A donor in a prolate valley and a parabolic well

The masses along x, y and z are 1, 1 and 2. In effective atomic units H = ½p_x² + ½p_y² + 0.25p_z² + 2.25z² − 1/r. Enclose E, the lowest level with L_z = m = 0 and even parity under z → −z, in the 3D continuum.

Bounds are rounded outwards (lower ones down, upper ones up). Gaps and percentages come from the printed numbers.

Without the attraction the spectrum starts at E₀ = 0.75, the zero-point energy of the well.

Lowering every inverse mass to 0.5 and dropping the harmonic term leaves a Coulomb level with n = 1, so E ≥ −1/(2·0.5·1²) ≥ −1.0000. The kinetic energy contains 0.25(p_x² + p_y² + p_z²) and 0.25(p_x² + p_y²). Each can take part of the charge, as a Coulomb problem in 3 and 2 dimensions with n ≥ 1 and 1/2. Shares in the ratio 0.5 : 0.125 give E ≥ −1/1.25 ≥ −0.8000. From above, the trial function e^(−λr) with nℓ = 1s has ⟨H⟩ = (5/12)λ² − λ + 2.25/λ², and λ = 1.9 gives E ≤ 0.2275.

To prove E ≥ ε, show that H − ε has no negative eigenvalue. For a share t of the kinetic energy, write H − ε = [t(p² + λ²)/2 − 1/r] + W. The bracket is diagonal in the Sturmians, which are Coulomb functions with the common exponent λ and ⟨1/r⟩ = 1. Its entries are tλn − 1, with n = radial nodes + ℓ + 1, so only the first few are negative. W is a sum of squares ‖Xψ‖². Projecting each Xψ on a few Sturmians can only lower it, and leaves a finite matrix (Bazley–Fox).

Take t = 0.5, λ = 1.45 and ε = −0.5257, so that W = 0.25(p_x² + p_y²) + 2.25z² + 0.000075. Drop the last term, which is positive. Let c₁ to c₈ be ψ's coefficients on (nℓ) = 1s, 2s, 3s, 3d, 4s, 4d, 5s, 5d. The bracket is nonnegative on all others, and on these it gives
  −0.275c₁² + 0.45c₂² + 1.175c₃² + 1.175c₄² + 1.9c₅² + 1.9c₆² + 2.625c₇² + 2.625c₈².
Projected on n ≤ 3, the term in p_x² + p_y² adds
  0.2175(c₁ + (√2/3)c₂ − (√3/3)c₃ + (√6/3)c₄ − (1/3)c₅ + (1/3)c₆)²
  + 0.2417(c₂ − (√2/2)c₅ + (√2/2)c₆)².
The term in z² adds
  0.7380(c₁ − (3√2/2)c₂ + √3 c₃ + √6 c₄ − (1/2)c₅ − c₆)²
  + 1.845(c₂ − √6 c₃ − (4√3/5)c₄ + (3√2/2)c₅ + (9√2/5)c₆ − (√10/5)c₇ − (2√7/5)c₈)².
The sum has the diagonal 0.681, 5.91, 14.5, 9.29, 10.5, 14.7, 3.36, 4.69. Eliminating c₈ down to c₁ gives the pivots 4.69, 3.04, 8.56, 3.28, 4.51, 2.08, 1.32, 0.025. With no negative pivots, E ≥ −0.5257.

Now every square is projected on n ≤ N + 1 and ℓ ≤ max ℓ + 1. The upper bound is Rayleigh–Ritz's on n ≤ N, with its own λ, and both are checked in interval arithmetic.
N | max ℓ | functions | λ | t | lower | upper | gap/binding | seconds, given λ
1 | 0 | 1 | 2.7 | 0.22 | −0.44 | 0.23 | 0.72 | 0.09
2 | 1 | 2 | 2.5 | 0.24 | −0.37 | 0.16 | 0.57 | 0.09
3 | 2 | 4 | 3 | 0.16 | −0.234 | −0.123 | 0.12 | 0.09
5 | 4 | 9 | 3 | 0.15 | −0.199 | −0.171 | 0.030 | 0.1
7 | 6 | 16 | 4 | 0.098 | −0.1892 | −0.1812 | 0.0086 | 0.1
10 | 9 | 30 | 4 | 0.098 | −0.1863 | −0.18403 | 0.0024 | 0.1
14 | 13 | 56 | 5 | 0.066 | −0.18532 | −0.184840 | 5.1e-4 | 0.1
20 | 17 | 108 | 6 | 0.047 | −0.18504 | −0.184909 | 1.4e-4 | 0.1
28 | 21 | 198 | 8 | 0.027 | −0.184951 | −0.1849163 | 3.7e-5 | 0.2
40 | 27 | 378 | 12 | 0.012 | −0.1849268 | −0.1849172 | 1.0e-5 | 0.6
55 | 35 | 684 | 15 | 0.0082 | −0.1849199 | −0.1849172 | 2.9e-6 | 1
The binding energy obeys 0.9349172 ≤ E₀ − E ≤ 0.9349199, and relative gaps use its lower end. The earlier lower bounds fall short of the best upper one by 87% (heaviest mass), 66% (split charge) and 36% (the worked projection).

At N = 28 and ε = −0.184951, W = 0.4865(p_x² + p_y²) + 0.2365|p_z − 3iz|² + 0.1215z² + 0.030451. Without the term in p_x² + p_y², the bound is −5.4; without |p_z − 3iz|², the bound is −0.45; without z², the bound is −0.202.

Keeping only the lowest angular momenta, at N = 28 and the same λ, with t searched afresh:
max ℓ | its weight in ψ at N = 55 (uncertified) | lower | upper
0 | 0.8818 | −0.273 | 0.14
2 | 0.1017 | −0.197 | −0.128
4 | 0.0136 | −0.1872 | −0.172
6 | 0.0023 | −0.18542 | −0.1817
8 | 4.5e-4 | −0.18507 | −0.18405

The best Ritz function's moments (uncertified), with the first trial's in brackets, are ⟨1/r⟩ ≈ 1.56 (1.90), ⟨x² + y²⟩ ≈ 1.09 (0.554), ⟨z²⟩ ≈ 0.132 (0.277), ⟨p_x² + p_y²⟩ ≈ 1.18 (2.41) and ⟨p_z²⟩ ≈ 1.96 (1.20).

Other levels, bounded the same way:
sector | level | lower | upper | level − E ≥ | ≤
m = 1, even in z | 1 | 0.54174 | 0.54269 | 0.72665 | 0.72761

Varying the coefficient of z²:
coefficient of z² | E₀ | binding at least | at most
0.36 | 0.3 | 0.80820 | 0.80822
1.44 | 0.6 | 0.90131 | 0.90132
2.25 | 0.75 | 0.93491 | 0.93492
5.76 | 1.2 | 1.01012 | 1.01014